Which occupied and virtual blocks of T1 and T2 matter: 7 electrons in 6 orbitals of the radical cation of acrylamide with its C3–O bond stretched to 2.55 Å

C₃H₅NO⁺, the radical cation of acrylamide (SMILES C=CC(N)=O, with its heavy atoms numbered from the left), with its C3–O bond stretched from 1.20 to 2.55 Å. Bond lengths in Å: C3–N 1.31. We keep 7 electrons in 6 localized ROHF/6-31G orbitals of the doublet, and freeze the other 30. Filled in the mean field: 1 = π(C3–N), 2 = p(O), 3 = σ(C3–O). Half filled: 4 = p′(O). Empty: 5 = σ*(C3–O), 6 = π*(C3–N).

H = Σ h_pq E_pq + ½ Σ (pq|rs)(E_pq E_rs − δ_qr E_ps), where E_pq = a_p†a_q + b_p†b_q, and a and b annihilate up and down electrons. Our bounds are for this finite model, defined by these rounded integrals, with h_pq = h_qp, (pq|rs) = (qp|rs) = (rs|pq) and all others zero. Repulsion integrals under 2 were replaced by their mean field. All energies are in millihartree.
h11 = −2295, h22 = −3456, h33 = −2903, h44 = −3489, h55 = −2880, h66 = −2101, h12 = −1, h13 = −9, h14 = −5, h15 = 20, h16 = −85, h23 = 1, h26 = 20, h35 = 471, h36 = −11, h45 = −1, h46 = 19, h56 = 30
(11|11) = 552, (11|22) = 157, (11|33) = 264, (11|44) = 157, (11|55) = 273, (11|66) = 459, (22|22) = 812, (22|33) = 438, (22|44) = 743, (22|55) = 481, (22|66) = 188, (33|33) = 454, (33|44) = 443, (33|55) = 461, (33|66) = 350, (44|44) = 840, (44|55) = 488, (44|66) = 188, (55|55) = 490, (55|66) = 357, (66|66) = 544
(13|13) = 5, (15|15) = 5, (16|16) = 124, (23|23) = 17, (24|24) = 41, (25|25) = 21, (34|34) = 17, (35|35) = 203, (36|36) = 19, (45|45) = 22, (56|56) = 18
(11|13) = −3, (11|14) = −3, (11|15) = 3, (11|16) = −93, (11|26) = 4, (11|35) = 94, (11|36) = −2, (11|46) = 3, (11|56) = −3, (22|12) = −2, (22|13) = 5, (22|14) = 3, (22|15) = −6, (22|16) = 22, (22|26) = −13, (22|35) = −223, (22|36) = 5, (22|46) = −10, (22|56) = −6, (33|15) = −4, (33|16) = 60, (33|26) = −2, (33|35) = −9, (33|46) = −2, (33|56) = −3, (44|13) = 5, (44|14) = 3, (44|15) = −6, (44|16) = 22, (44|26) = −11, (44|35) = −228, (44|36) = 5, (44|46) = −11, (44|56) = −6, (55|15) = −4, (55|16) = 57, (55|26) = −3, (55|35) = −32, (55|46) = −4, (55|56) = −4, (66|13) = −4, (66|16) = 45, (66|26) = 4, (66|35) = 144, (66|36) = −3, (66|46) = 3
(13|15) = 4, (13|35) = −4, (13|36) = 9, (13|56) = 9, (14|16) = 2, (15|16) = −2, (15|35) = 2, (15|36) = 8, (15|56) = 8, (16|35) = 35, (23|25) = −19, (26|35) = 7, (34|45) = −19, (35|36) = −4, (35|46) = 5, (35|56) = 2, (36|56) = 18

We want the energy E of the lowest doublet to within 1.5, using only some blocks of the three-index conditions. A block takes each factor from one class of the mean field's orbitals: occupied (o), {1,2,3}; singly occupied (s), {4}; virtual (v), {5,6}. The variational 2-RDM (two-electron reduced density matrix) lower bound, or bootstrap, is a semidefinite program. Its unknowns are the one- and two-body moments (expectation values), and it minimizes ⟨H⟩ under conditions that the true state meets. The moments that it finds, the minimizer, need not be those of any state. They can be taken real, and averaged over spin rotations. For an open shell, averaging over rotations makes the program smaller but the bound weaker. We start with the sum rules ⟨N⟩ = 7, ⟨E_pq N⟩ = 7⟨E_pq⟩ and ⟨S²⟩ = ¾, and with ⟨O†O⟩ ≥ 0 for every O that removes two electrons (the P condition), adds two (Q) or moves one (G). At each step we try further conditions, shortlist them, and from that list keep the cheapest that meets the target, or else the cheapest that gains at least nine tenths as much as the best. A new block can be a matrix of its own, or share one with other blocks, which adds the entries between them. If it joins the last matrix that we kept, we count only the rise in cost.

For orbital 1, say, α1 = a1†a1, β1 = b1†b1, α1′ = 1 − α1, n1 = E11, m1 = 2 − n1, q1 = n1 − 1, S1 is its spin, and z1, s1 and d1 project on zero, single and double occupation. A configuration lists the number of electrons in each orbital. The upper bound comes from a truncated configuration-interaction (CI) trial state, here CI in the configurations 222100, 220120, 221110, 022102, 121111, 122101, 020122 and 021112, at −13079.48. Its main configurations, with their weights rounded down, are 222100 74.4%, 220120 14.9%, 221110 7.4%, 022102 1.6%, 121111 0.55%, 020122 0.31%. We build several such states with the help of full CI, which is affordable here, and pick one with a small error. Full CI also guides the search, by showing how much is left to gain. Numbers are computed in floating point unless they are called proved. Proved bounds are rounded outwards. Unproved energies and gains can be off by 1 in their last digit, as we round them so that they add up. Working uses the printed numbers, an expectation value given without working uses the unrounded moments, and a 0 may be a small number rounded.

Step 1. P, Q and G give −13091.29, which leaves a gap of 11.81. We show a few of the moments, rounded, in units of 10⁻⁴. We mostly pick ones that differ a lot from the trial state's, or that a test below depends on.
moment | meaning | trial state | minimizer
m2 | holes in p(O) | 0 | 1564
m3 | holes in σ(C3–O) | 3884 | 3533
s4 | p′(O) singly occupied | 10000 | 9109
z3 | σ(C3–O) empty | 1531 | 1671
E53 | an electron from σ(C3–O) to σ*(C3–O) | −300 | −387
E53² | a pair from σ(C3–O) to σ*(C3–O) | −6829 | −7057
E54² | a pair from p′(O) to σ*(C3–O) | 0 | −467
Against the trial state, the minimizer changes the terms of H that move no electrons by +16.2. Among the others, it saves most on moving an electron from σ(C3–O) to σ*(C3–O) (−11.2), then a pair from σ(C3–O) to σ*(C3–O) (−4.6), then two electrons from π(C3–N) and σ(C3–O) to σ*(C3–O) and π*(C3–N) (−4.1).

To find the numbered tests, we scan thousands of simple three-index inequalities at the minimizer, and pick a few that it breaks, favouring short ones with a large estimated gain.

Erdahl's T1 condition is ⟨O†O + OO†⟩ ≥ 0 for any sum O of products of three annihilators. The three-body terms cancel.
(1) This tests the amplitude for moving a pair from p′(O) to σ*(C3–O) with the T1 operators u = a3a5b5 and v = a3a4b4, writing (u,v) for ⟨u†v + vu†⟩.
(u,u) = ⟨α3α5β5 + α3′α5′β5′⟩ = ⟨½ m3 + d5 − ½ m3n5⟩ = ½(3533) + 1612 − ½(7035) = −139, which is already impossible
(v,v) = ⟨α3α4β4 + α3′α4′β4′⟩ = ⟨½ + ½ q4 − ½ s4 − ½ m3q4⟩ = 5000 + ½(875) − ½(9109) − ½(163) = 801.5
(u,v) = ⟨a5†b5†b4a4⟩ = ⟨½ E54²⟩ = ½(−467) = −233.5
For O = 5u + v, (O,O) = 25(−139) + 801.5 + 10(−233.5) = −5008.5, which is impossible. The trial state gives 0.

T2 is like T1, but for products of a creator followed by two annihilators.
(2) This tests the amplitude for moving an electron from σ(C3–O) to σ*(C3–O) with the T2 operators u = b3†a3a5, v = b2†a2a3 and w = b4†a3a4.
(u,u) = ⟨α3β3′α5 + α3′β3α5′⟩ = ⟨½ m3 − z3 + ⅔ S3·S5⟩ = ½(3533) − 1671 + ⅔(−18) = 83.5
(v,v) = ⟨α2β2′α3 + α2′β2α3′⟩ = ⟨½ m2 − z2 + ⅔ S2·S3⟩ = ½(1564) − 25 + ⅔(−119) ≈ 678
(w,w) = ⟨α3α4β4′ + α3′α4′β4⟩ = ⟨½ s4 + ⅔ S3·S4⟩ = ½(9109) + ⅔(−287) ≈ 4363
(u,v) = ⟨a5†b2†b3a2⟩ = ⟨−⅙ E53m2 + ⅓ E52E23⟩ = −⅙(−320) + ⅓(338) = 166
(u,w) = ⟨−a5†b4†b3a4⟩ = ⟨−⅙ E53 − ⅙ E53q4 − ⅓ E43E54⟩ = −⅙(−387) − ⅙(−149) − ⅓(4185) ≈ −1306
(v,w) = ⟨a2†b4†b2a4⟩ = ⟨−⅔ S2·S4⟩ = −⅔(108) = −72
For O = 4u − v + w, (O,O) = 16(83.5) + 678 + 4363 − 8(166) + 8(−1306) − 2(−72) = −5255, which is impossible. The trial state gives 1826.

A condition's cost is its number of Lagrange multipliers: one for an equation or inequality, and r(r + 1)/2 for each spin block with r rows, which makes 2034 for P, Q and G. Its least eigenvalue is that of its matrix at the current minimizer, in the moments' units, with a row for each distinct product of operators. Its gain is the rise in the bound when we add it and solve again.
condition | cost | least eigenvalue | gain
T1 on ooo | 37 | 6922 | 0.00
T1 on oos | 51 | 3823 | 0.00
T1 on oov | 192 | −53 | 0.23
T1 on oss | 6 | 317 | 0.00
T1 on osv | 99 | −40 | 0.02
T1 on ovv | 84 | −151 | 0.48
T1 on ssv | 3 | 77 | 0.00
T1 on svv | 11 | 3485 | 0.00
T1 on vvv | 3 | 7389 | 0.00
T2 on o†oo | 423 | −2.8 | 0.00
T2 on o†os | 216 | −109 | 0.12
T2 on o†ov | 837 | −69 | 0.39
T2 on o†ss | 6 | 47 | 0.00
T2 on o†sv | 99 | 3513 | 0.00
T2 on o†vv | 84 | 7073 | 0.00
T2 on s†oo | 51 | 3580 | 0.00
T2 on s†os | 27 | 4361 | 0.00
T2 on s†ov | 99 | −65 | 0.09
T2 on s†ss | 1 | 5438 | 0.00
T2 on s†sv | 13 | 4395 | 0.00
T2 on s†vv | 11 | 4118 | 0.00
T2 on v†oo | 192 | 6786 | 0.00
T2 on v†os | 99 | 3704 | 0.00
T2 on v†ov | 378 | −65 | 0.36
T2 on v†ss | 3 | 710 | 0.00
T2 on v†sv | 46 | −98 | 0.07
T2 on v†vv | 39 | −5.8 | 0.01
We keep T1 on ovv, and the gap falls to 11.33.

Step 2.
moment | meaning | trial state | minimizer
m2 | holes in p(O) | 0 | 1403
m3 | holes in σ(C3–O) | 3884 | 3577
s4 | p′(O) singly occupied | 10000 | 9107
S4·S5 | spin correlation of p′(O) and σ*(C3–O) | −268 | −8
E53 | an electron from σ(C3–O) to σ*(C3–O) | −300 | −357

(3) This tests the amplitude for moving an electron from σ(C3–O) to σ*(C3–O) with the T2 operators u = E45a3, v = E43a3 and w = E45a5.
(u,u) = ⟨½ m3 + ½ n5 + ½ m3q4 − ½ m3n5 − ½ q4n5 − 2 S4·S5⟩ = 169
(v,v) = ⟨½ − ½ m3 − ½ q4 + z3 + ½ m3q4⟩ = 4480
(w,w) = ⟨½ + ½ q4 − ½ n5 + d5 − ½ q4n5⟩ = 5065
(u,v) = ⟨½ E53 − ½ E53m3 + ½ E43E54⟩ = 1752
(u,w) = ⟨−½ E53 + ½ E53n5 − ½ E53q4 − ½ E43E54⟩ = −1781
(v,w) = ⟨½ E53²⟩ = −3574
For O = 5u − v + w, (O,O) = 25(169) + 4480 + 5065 − 10(1752) + 10(−1781) − 2(−3574) = −14412, which is impossible. The trial state gives 881.

(4) This tests the amplitude for moving an electron from σ(C3–O) to σ*(C3–O) with the T2 operators u = b3†a3a5, v = b4†a3a4 and w = b2†a2a5.
(u,u) = ⟨α3β3′α5 + α3′β3α5′⟩ = ⟨½ m3 − z3 + ⅔ S3·S5⟩ = ½(3577) − 1654 + ⅔(−13) ≈ 126
(v,v) = ⟨α3α4β4′ + α3′α4′β4⟩ = ⟨½ s4 + ⅔ S3·S4⟩ = ½(9107) + ⅔(−247) ≈ 4389
(w,w) = ⟨α2β2′α5 + α2′β2α5′⟩ = ⟨½ m2 − z2 + ⅔ S2·S5⟩ = ½(1403) − 27 + ⅔(110) ≈ 748
(u,v) = ⟨−a5†b4†b3a4⟩ = ⟨−⅙ E53 − ⅙ E53q4 − ⅓ E43E54⟩ = −⅙(−357) − ⅙(−48) − ⅓(4075) ≈ −1291
(u,w) = ⟨−a2†b3†b2a3⟩ = ⟨⅔ S2·S3⟩ = ⅔(−70) ≈ −47
(v,w) = 0
For O = 8u + 2v + w, (O,O) = 64(126) + 4(4389) + 748 + 32(−1291) + 16(−47) + 4(0) = −15696, which is impossible. The trial state gives 7305.

From here on we list a block on its own only if its least eigenvalue is negative, and among the six lowest for single blocks. We try only a few shared matrices: up to five that add a block to the last matrix that we kept and, from step 3, up to two that pair new blocks of the other type, T1 or T2. Where there are more to choose from, we compare their least eigenvalues, and favour low ones. We solve with 31 conditions, and list 11.
condition | cost | least eigenvalue | gain
T1 on osv | 99 | −97 | 0.05
T2 on o†os | 216 | −63 | 0.03
T2 on o†ov | 837 | −53 | 0.32
T2 on s†ov | 99 | −83 | 0.04
T2 on v†ov | 378 | −55 | 0.33
T2 on v†sv | 46 | −98 | 0.05
T1 on ovv and ooo in one matrix | 136 | −30 | 0.29
T1 on ovv and oos in one matrix | 168 | −15 | 0.06
T1 on ovv and oov in one matrix | 426 | −94 | 2.03
T1 on ovv and oss in one matrix | 42 | −120 | 0.21
T1 on ovv and osv in one matrix | 261 | −99 | 0.16
We keep T1 on ovv and oov in one matrix, and the gap falls to 9.30.

Step 3.
moment | meaning | trial state | minimizer
m2 | holes in p(O) | 0 | 1382
s4 | p′(O) singly occupied | 10000 | 9033
z3 | σ(C3–O) empty | 1531 | 1675
S3·S4 | spin correlation of σ(C3–O) and p′(O) | −470 | −182
E53 | an electron from σ(C3–O) to σ*(C3–O) | −300 | −302

(5) This tests the amplitude for moving an electron from σ(C3–O) to σ*(C3–O) with the T1 operators u = a3b4a5, v = a4a5b5 and w = a3b3a4.
(u,u) = ⟨α3β4α5 + α3′β4′α5′⟩ = ⟨¼ m3 + ¼ n5 − ¼ m3q4 − ¼ m3n5 + ¼ q4n5 − ⅓ S3·S4 + ⅓ S3·S5 − ⅓ S4·S5⟩ = 191
(v,v) = ⟨α4α5β5 + α4′α5′β5′⟩ = ⟨½ − ½ q4 − ½ n5 + d5 + ½ q4n5⟩ = 4498
(w,w) = ⟨α3β3α4 + α3′β3′α4′⟩ = ⟨½ − ½ m3 + ½ q4 + z3 − ½ m3q4⟩ = 5256
(u,v) = ⟨−a4†b5†b4a3⟩ = ⟨−⅙ E53 − ⅙ E53q4 − ⅓ E43E54⟩ = −1254
(u,w) = ⟨a5†b4†b3a4⟩ = ⟨⅙ E53 + ⅙ E53q4 + ⅓ E43E54⟩ = 1254
(v,w) = ⟨a5†b5†b3a3⟩ = ⟨½ E53²⟩ = −3619
For O = 9u + 2v − w, (O,O) = 81(191) + 4(4498) + 5256 + 36(−1254) − 18(1254) − 4(−3619) = −14521, which is impossible. The trial state gives 1442.

(6) This tests the amplitude for moving an electron from σ(C3–O) to σ*(C3–O) with the T2 operators u = b3†a3a5, v = b1†a1a5 and w = b4†a3a4.
(u,u) = ⟨α3β3′α5 + α3′β3α5′⟩ = ⟨½ m3 − z3 + ⅔ S3·S5⟩ = ½(3614) − 1675 + ⅔(−9) = 126
(v,v) = ⟨α1β1′α5 + α1′β1α5′⟩ = ⟨½ m1 − z1 + ⅔ S1·S5⟩ = ½(610) − 242 + ⅔(−6) = 59
(w,w) = ⟨α3α4β4′ + α3′α4′β4⟩ = ⟨½ s4 + ⅔ S3·S4⟩ = ½(9033) + ⅔(−182) ≈ 4395
(u,v) = ⟨−a1†b3†b1a3⟩ = ⟨⅔ S1·S3⟩ = ⅔(−64) ≈ −43
(u,w) = ⟨−a5†b4†b3a4⟩ = ⟨−⅙ E53 − ⅙ E53q4 − ⅓ E43E54⟩ = −⅙(−302) − ⅙(−34) − ⅓(3930) = −1254
(v,w) = 0
For O = 5u + v + w, (O,O) = 25(126) + 59 + 4395 + 10(−43) + 10(−1254) + 2(0) = −5366, which is impossible. The trial state gives 3532.

We solve with 32 conditions, and list 12.
condition | cost | least eigenvalue | gain
T1 on ssv | 3 | −20 | 0.00
T2 on o†os | 216 | −17 | 0.01
T2 on o†ov | 837 | −40 | 0.03
T2 on o†ss | 6 | −28 | 0.00
T2 on v†ov | 378 | −16 | 0.01
T1 on ovv, oov and ooo in one matrix | 286 | −37 | 0.69
T1 on ovv, oov and oss in one matrix | 96 | −148 | 0.33
T1 on ovv, oov and osv in one matrix | 513 | −100 | 0.29
T1 on ovv, oov and ssv in one matrix | 63 | −99 | 0.34
T1 on ovv, oov and vvv in one matrix | 63 | −85 | 1.04
T2 on o†os and o†sv in one matrix | 585 | −316 | 1.11
T2 on o†ov and s†os in one matrix | 1134 | −250 | 1.13
The last addition has cut the gain of T2 on v†ov from 0.33 to 0.01. We keep T1 on ovv, oov and vvv in one matrix, and the gap falls to 8.26.

Step 4.
moment | meaning | trial state | minimizer
m2 | holes in p(O) | 0 | 1074
s4 | p′(O) singly occupied | 10000 | 9224
S3·S4 | spin correlation of σ(C3–O) and p′(O) | −470 | −181
S4·S5 | spin correlation of p′(O) and σ*(C3–O) | −268 | 24
E53² | a pair from σ(C3–O) to σ*(C3–O) | −6829 | −7263
Against the trial state, the minimizer changes the terms of H that move no electrons by +15.3. Among the others, it saves most on moving a pair from σ(C3–O) to σ*(C3–O) (−8.8), then an electron from σ(C3–O) to σ*(C3–O) (−6.1).

(7) This tests the amplitude for moving an electron from σ(C3–O) to σ*(C3–O) with the T2 operators u = a4†a3a5, v = b4†a3b3 and w = b4†a5b5.
(u,u) = ⟨α3α4′α5 + α3′α4α5′⟩ = ⟨¼ m3 + ¼ n5 + ¼ m3q4 − ¼ m3n5 − ¼ q4n5 − ⅓ S3·S4 + ⅓ S3·S5 − ⅓ S4·S5⟩ = 143
(v,v) = ⟨α3β3β4′ + α3′β3′β4⟩ = ⟨½ − ½ m3 − ½ q4 + z3 + ½ m3q4⟩ = 4571
(w,w) = ⟨β4′α5β5 + β4α5′β5′⟩ = ⟨½ + ½ q4 − ½ n5 + d5 − ½ q4n5⟩ = 5071
(u,v) = ⟨a5†b4†b3a4⟩ = ⟨⅙ E53 + ⅙ E53q4 + ⅓ E43E54⟩ = 1255
(u,w) = ⟨−a4†b5†b4a3⟩ = ⟨−⅙ E53 − ⅙ E53q4 − ⅓ E43E54⟩ = −1255
(v,w) = ⟨a5†b5†b3a3⟩ = ⟨½ E53²⟩ = −3631
For O = 6u − v + w, (O,O) = 36(143) + 4571 + 5071 − 12(1255) + 12(−1255) − 2(−3631) = −8068, which is impossible. The trial state gives 380.

We solve with 31 conditions, and list 12.
condition | cost | least eigenvalue | gain
T1 on osv | 99 | −19 | 0.00
T2 on o†ov | 837 | −12 | 0.00
T2 on s†ov | 99 | −17 | 0.00
T2 on v†ov | 378 | −6.4 | 0.00
T2 on v†sv | 46 | −17 | 0.00
T1 on ovv, oov, vvv and ooo in one matrix | 302 | −33 | 0.51
T1 on ovv, oov, vvv and oos in one matrix | 366 | −26 | 0.25
T1 on ovv, oov, vvv and oss in one matrix | 102 | −114 | 0.29
T1 on ovv, oov, vvv and osv in one matrix | 537 | −91 | 0.36
T1 on ovv, oov, vvv and ssv in one matrix | 67 | −70 | 0.26
T2 on o†sv and v†sv in one matrix | 265 | −338 | 0.58
T2 on s†oo and s†ov in one matrix | 276 | −294 | 0.66
We keep T2 on s†oo and s†ov in one matrix, and the gap falls to 7.60.

Step 5.
moment | meaning | trial state | minimizer
m2 | holes in p(O) | 0 | 2144
m3 | holes in σ(C3–O) | 3884 | 3605
s4 | p′(O) singly occupied | 10000 | 8266
S3·S5 | spin correlation of σ(C3–O) and σ*(C3–O) | 178 | 28
E53 | an electron from σ(C3–O) to σ*(C3–O) | −300 | −396

(8) This tests the amplitude for moving an electron from σ(C3–O) to σ*(C3–O) with the T2 operators u = b3†a3a5, v = b4†a3a4 and w = b2†a2a3.
(u,u) = ⟨α3β3′α5 + α3′β3α5′⟩ = ⟨½ m3 − z3 + ⅔ S3·S5⟩ = ½(3605) − 1591 + ⅔(28) ≈ 230
(v,v) = ⟨α3α4β4′ + α3′α4′β4⟩ = ⟨½ s4 + ⅔ S3·S4⟩ = ½(8266) + ⅔(−396) = 3869
(w,w) = ⟨α2β2′α3 + α2′β2α3′⟩ = ⟨½ m2 − z2 + ⅔ S2·S3⟩ = ½(2144) − 19 + ⅔(−61) ≈ 1012
(u,v) = ⟨−a5†b4†b3a4⟩ = ⟨−⅙ E53 − ⅙ E53q4 − ⅓ E43E54⟩ = −⅙(−396) − ⅙(−35) − ⅓(3952) = −1245.5
(u,w) = ⟨a5†b2†b3a2⟩ = ⟨−⅙ E53m2 + ⅓ E52E23⟩ = −⅙(−218) + ⅓(651) ≈ 253
(v,w) = ⟨a2†b4†b2a4⟩ = ⟨−⅔ S2·S4⟩ = −⅔(87) = −58
For O = 7u + 2v − w, (O,O) = 49(230) + 4(3869) + 1012 + 28(−1245.5) − 14(253) − 4(−58) = −10426, which is impossible. The trial state gives 5025.

We solve with 29 conditions, and list 10.
condition | cost | least eigenvalue | gain
T1 on osv | 99 | −3.4 | 0.00
T2 on o†os | 216 | −65 | 0.20
T2 on o†ov | 837 | −41 | 0.04
T2 on s†oo, s†ov and o†oo in one matrix | 1071 | −38 | 0.09
T2 on s†oo, s†ov and o†os in one matrix | 675 | −66 | 0.24
T2 on s†oo, s†ov and o†ov in one matrix | 1755 | −83 | 0.20
T2 on s†oo, s†ov and s†vv in one matrix | 104 | −36 | 0.14
T2 on s†oo, s†ov and v†os in one matrix | 405 | −38 | 0.27
T1 on osv and svv in one matrix | 164 | −35 | 0.06
T1 on oos and osv in one matrix | 276 | −3.5 | 0.00
We keep T2 on s†oo, s†ov and v†os in one matrix, and the gap falls to 7.33.

Step 6.
moment | meaning | trial state | minimizer
m2 | holes in p(O) | 0 | 2073
m3 | holes in σ(C3–O) | 3884 | 3618
s4 | p′(O) singly occupied | 10000 | 8377
S3·S5 | spin correlation of σ(C3–O) and σ*(C3–O) | 178 | 34
E53 | an electron from σ(C3–O) to σ*(C3–O) | −300 | −416

(9) This tests the amplitude for moving an electron from σ(C3–O) to σ*(C3–O) with the T2 operators u = b3†a3a5 and v = b4†a3a4.
(u,u) = ⟨α3β3′α5 + α3′β3α5′⟩ = ⟨½ m3 − z3 + ⅔ S3·S5⟩ = ½(3618) − 1578 + ⅔(34) ≈ 254
(v,v) = ⟨α3α4β4′ + α3′α4′β4⟩ = ⟨½ s4 + ⅔ S3·S4⟩ = ½(8377) + ⅔(−399) = 3922.5
(u,v) = ⟨−a5†b4†b3a4⟩ = ⟨−⅙ E53 − ⅙ E53q4 − ⅓ E43E54⟩ = −⅙(−416) − ⅙(−41) − ⅓(4010) = −1260.5
For O = 3u + v, (O,O) = 9(254) + 3922.5 + 6(−1260.5) = −1354.5, which is impossible. The trial state gives 951.

We solve with 28 conditions, and list 9.
condition | cost | least eigenvalue | gain
T2 on o†os | 216 | −53 | 0.14
T2 on o†ov | 837 | −17 | 0.01
T2 on s†oo, s†ov, v†os and o†oo in one matrix | 1449 | −32 | 0.08
T2 on s†oo, s†ov, v†os and o†os in one matrix | 945 | −94 | 0.57
T2 on s†oo, s†ov, v†os and o†ov in one matrix | 2295 | −91 | 0.19
T2 on s†oo, s†ov, v†os and s†vv in one matrix | 158 | −40 | 0.16
T2 on s†oo, s†ov, v†os and v†sv in one matrix | 370 | −28 | 0.14
T1 on osv and svv in one matrix | 164 | −18 | 0.01
T1 on oss and osv in one matrix | 141 | 11 | 0.00
We keep T2 on s†oo, s†ov, v†os and o†os in one matrix, and the gap falls to 6.76.

Step 7.
moment | meaning | trial state | minimizer
m2 | holes in p(O) | 0 | 3166
s4 | p′(O) singly occupied | 10000 | 7268
m1n6 | holes in π(C3–N) times electrons in π*(C3–N) | 964 | 1102
E53 | an electron from σ(C3–O) to σ*(C3–O) | −300 | −411
E53E46 | electrons from σ(C3–O) to σ*(C3–O) and from π*(C3–N) to p′(O) | 0 | 652
Against the trial state, the minimizer changes the terms of H that move no electrons by +14.3. Among the others, it saves most on moving an electron from σ(C3–O) to σ*(C3–O) (−10.1).

(10) This tests the amplitude for moving two electrons from σ(C3–O) and π*(C3–N) to p′(O) and σ*(C3–O) with the T1 operators u = a1a3a6, v = a1a5a6 and w = a1a4a5.
(u,u) = ⟨α1α3α6 + α1′α3′α6′⟩ = ⟨½ n6 + ¼ m1m3 − ¼ m1n6 − ¼ m3n6 + ⅓ S1·S3 + ⅓ S1·S6 + ⅓ S3·S6⟩ = 11
(v,v) = ⟨α1α5α6 + α1′α5′α6′⟩ = ⟨½ m1 − ¼ m1n5 − ¼ m1n6 + ¼ n5n6 + ⅓ S1·S5 + ⅓ S1·S6 + ⅓ S5·S6⟩ = 10
(w,w) = ⟨α1α4α5 + α1′α4′α5′⟩ = ⟨¼ m1 + ¼ n5 − ¼ m1q4 − ¼ m1n5 + ¼ q4n5 + ⅓ S1·S4 + ⅓ S1·S5 + ⅓ S4·S5⟩ = 1289
(u,v) = ⟨−a5†a3α1′ + a5†a3α6⟩ = ⟨−⅙ E53m1 + ⅙ E53n6 − ⅙ E51E13 − ⅙ E63E56⟩ = −10
(u,w) = ⟨a4†a5†a6a3⟩ = ⟨⅙ E43E56 − ⅙ E53E46⟩ = −186
(v,w) = ⟨a6†a4α1′ − a6†a4α5⟩ = ⟨⅙ E64m1 − ⅙ E64n5 + ⅙ E61E14 + ⅙ E54E65⟩ = −159
For O = 6u + 5v + w, (O,O) = 36(11) + 25(10) + 1289 + 60(−10) + 12(−186) + 10(−159) = −2487, which is impossible. The trial state gives 976.

We solve with 27 conditions, and list 7.
condition | cost | least eigenvalue | gain
T2 on s†oo, s†ov, v†os, o†os and o†oo in one matrix | 2016 | −33 | 0.09
T2 on s†oo, s†ov, v†os, o†os and o†ov in one matrix | 3105 | −98 | 0.23
T2 on s†oo, s†ov, v†os, o†os and o†sv in one matrix | 855 | −50 | 0.25
T2 on s†oo, s†ov, v†os, o†os and v†oo in one matrix | 1254 | −16 | 0.05
T2 on s†oo, s†ov, v†os, o†os and v†ov in one matrix | 1890 | −31 | 0.12
T1 on oss and osv in one matrix | 141 | 11 | 0.00
T1 on osv and ssv in one matrix | 126 | 13 | 0.00
We keep T2 on s†oo, s†ov, v†os, o†os and o†sv in one matrix, and the gap falls to 6.51.

We stop here, at our limit of seven steps.

T2′ extends T2 by letting each of its two squares add its own single annihilators, on any of the same orbitals, to O.
These seven additions cost 3054, and fall short of the target. Leaving out each matrix in turn would lose 3.02 and 1.75. For comparison, P, Q and G would leave 5.60 with all of T1 at a cost of 2695, or 1.71 with all of T2′ at a cost of 30201.

For the member of the multiplet with Sz = S, which S₊ annihilates, instead of the average over rotations, P, Q and G alone would cost 5772 and leave an energy gap of 5.74.

For the conditions that we kept, the Lagrange multipliers write H as a constant plus terms with nonnegative expectation values (a sum-of-squares certificate, too long to print). Rounding them and the trial state, checking in exact arithmetic and rounding the result outwards proves −13085.99 ≤ E ≤ −13079.47.
Evaluating the certificate in the trial state shows where the remaining gap is, rounded so as to add up: 0.04 in P, 2.12 in Q, 2.27 in G, 1.48 in T1 on ovv, oov and vvv in one matrix and 0.60 in T2 on s†oo, s†ov, v†os, o†os and o†sv in one matrix. Full CI gives −13080.72, so 1.24 of the gap is the trial state's own error.